Random pinning in a harmonic fluorite lattice: the zero-point energy

Atoms of mass 1 (A) and 1/2 (B) on the infinite fluorite lattice (fcc A sites, bonded to B sites in all the tetrahedral holes) have one displacement x each. An A site (1/3 of all) has 8 neighbours, and a B site has 4 neighbours. A bond costs ½K(x_i − x_j)², with K = 1, and each B site has a tether 2x². Independently, with probability 3/4, each tether is removed.
Bound the quantum ground-state energy per atom, e, with ħ = 1.

Bounds and ranges, including those in percent, are rounded outwards (lower ends down, upper ends up). Gaps and other percentages come from the printed bounds.

Let ξ = 1 or 0 be the factor on a tether's stiffness, so that ξ_k = ⟨ξᵏ⟩ = 1/4 for every k ≥ 1. With D the force-constant matrix in mass-weighted coordinates, e = ½ tr √D per atom. This is 1.786079 to 1.786080 if every ξ = 1, and 1.378154 to 1.378206 if every ξ = 0. It is jointly concave in the ξ's and, as a trace norm, jointly convex in their square roots. By Jensen's inequality, the uniform crystal with ξ = 1/4 gives e ≤ 1.4969, and that with ξ = 1/16 = ⟨√ξ⟩² gives e ≥ 1.4095. Raising one ξ lowers D^(−1/2), and with it the slope of e in any other, so e is also concave in the probability. Two pure domains thus give e ≥ 1/4 × 1.786079 + 3/4 × 1.378154 ≥ 1.4801.

At most μ₀ = 1 mode per atom can have ω > 0. The moments μ_k = tr Dᵏ per atom are sums over closed walks on the atoms. Staying has the weight 8/m on A and (4 + 4ξ)/m on B, and stepping along a bond −K/m. Using one tether j times brings a factor ξ_j:
μ₁ = 8 + (16/3)ξ₁ = 28/3
μ₂ = 224/3 + (256/3)ξ₁ + (128/3)ξ₂ = 320/3
μ₃ = 768 + 1152ξ₁ + 1024ξ₂ + (1024/3)ξ₃ = 4192/3
μ₄ = 25472/3 + (45056/3)ξ₁ + (53248/3)ξ₂ + (32768/3)ξ₃ + (8192/3)ξ₄ = 20096

Now 2e sums ω over the modes, and μ_k sums ω²ᵏ. By Hölder's inequality, e ≤ ½√(μ₀μ₁) ≤ 1.5276 and e ≥ ½√(μ₁³/μ₂) ≥ 1.3804. Polynomials that are nonnegative for ω ≥ 0 and have no odd power beyond ω, summed over the modes, do better:
(ω − 2)²(ω − 4)²(ω² + 12ω + 44) = ω⁶ − 48ω⁴ + 1200ω² − 3456ω + 2816 ≥ 0, so 6912e ≤ 2816μ₀ + 1200μ₁ − 48μ₂ + μ₃, or e ≤ 1.4892.
ω(ω − 3)²(ω − 4)²(61ω³ + 854ω² + 4309ω + 8232) = 61ω⁸ − 3194ω⁶ + 64621ω⁴ − 762480ω² + 1185408ω ≥ 0, so 2370816e ≥ 762480μ₁ − 64621μ₂ + 3194μ₃ − 61μ₄, or e ≥ 1.4597.

Such polynomials with n double roots need the moments up to μ_2n, and the best roots are Gauss nodes. The moments are exact, from an expansion in the fluctuations of ξ with the listed number of terms.
n | μ_2n/μ_(2n−1) | terms | e ≥ | e ≤ | gap/upper bound | seconds from n − 1 to n
2 | 14.4 | 61 | 1.4633 | 1.4860 | 1.5% | 0.005
3 | 16.0 | 209 | 1.4760 | 1.4817 | 0.38% | 0.007
4 | 16.7 | 691 | 1.47898 | 1.48101 | 0.14% | 0.01
5 | 17.1 | 2179 | 1.47995 | 1.48082 | 0.059% | 0.03
6 | 17.3 | 6905 | 1.48041 | 1.48075 | 0.023% | 0.08
8 | 17.5 | 65979 | 1.480638 | 1.480717 | 0.0053% | 0.7
10 | 17.7 | 621986 | 1.480693 | 1.480712 | 0.0013% | 8
11 | 17.8 | 1885935 | 1.480701 | 1.480711 | 0.00068% | 31
In all, 1.480701 ≤ e ≤ 1.480711.

The random mixture lies 0.035% to 0.039% above two pure domains. At other probabilities, with n = 10:
probability | μ₁ | μ₂ | e ≥ | e ≤ | excess over domains
0.1 | 12.8 | 2848/15 | 1.745484 | 1.745486 | 0.010% to 0.012%
0.25 | 12 | 512/3 | 1.684533 | 1.684534 | 0.025% to 0.026%
0.5 | 32/3 | 416/3 | 1.582764 | 1.582767 | 0.039% to 0.042%
0.9 | 128/15 | 1312/15 | 1.419228 | 1.419286 | 0.016% to 0.024%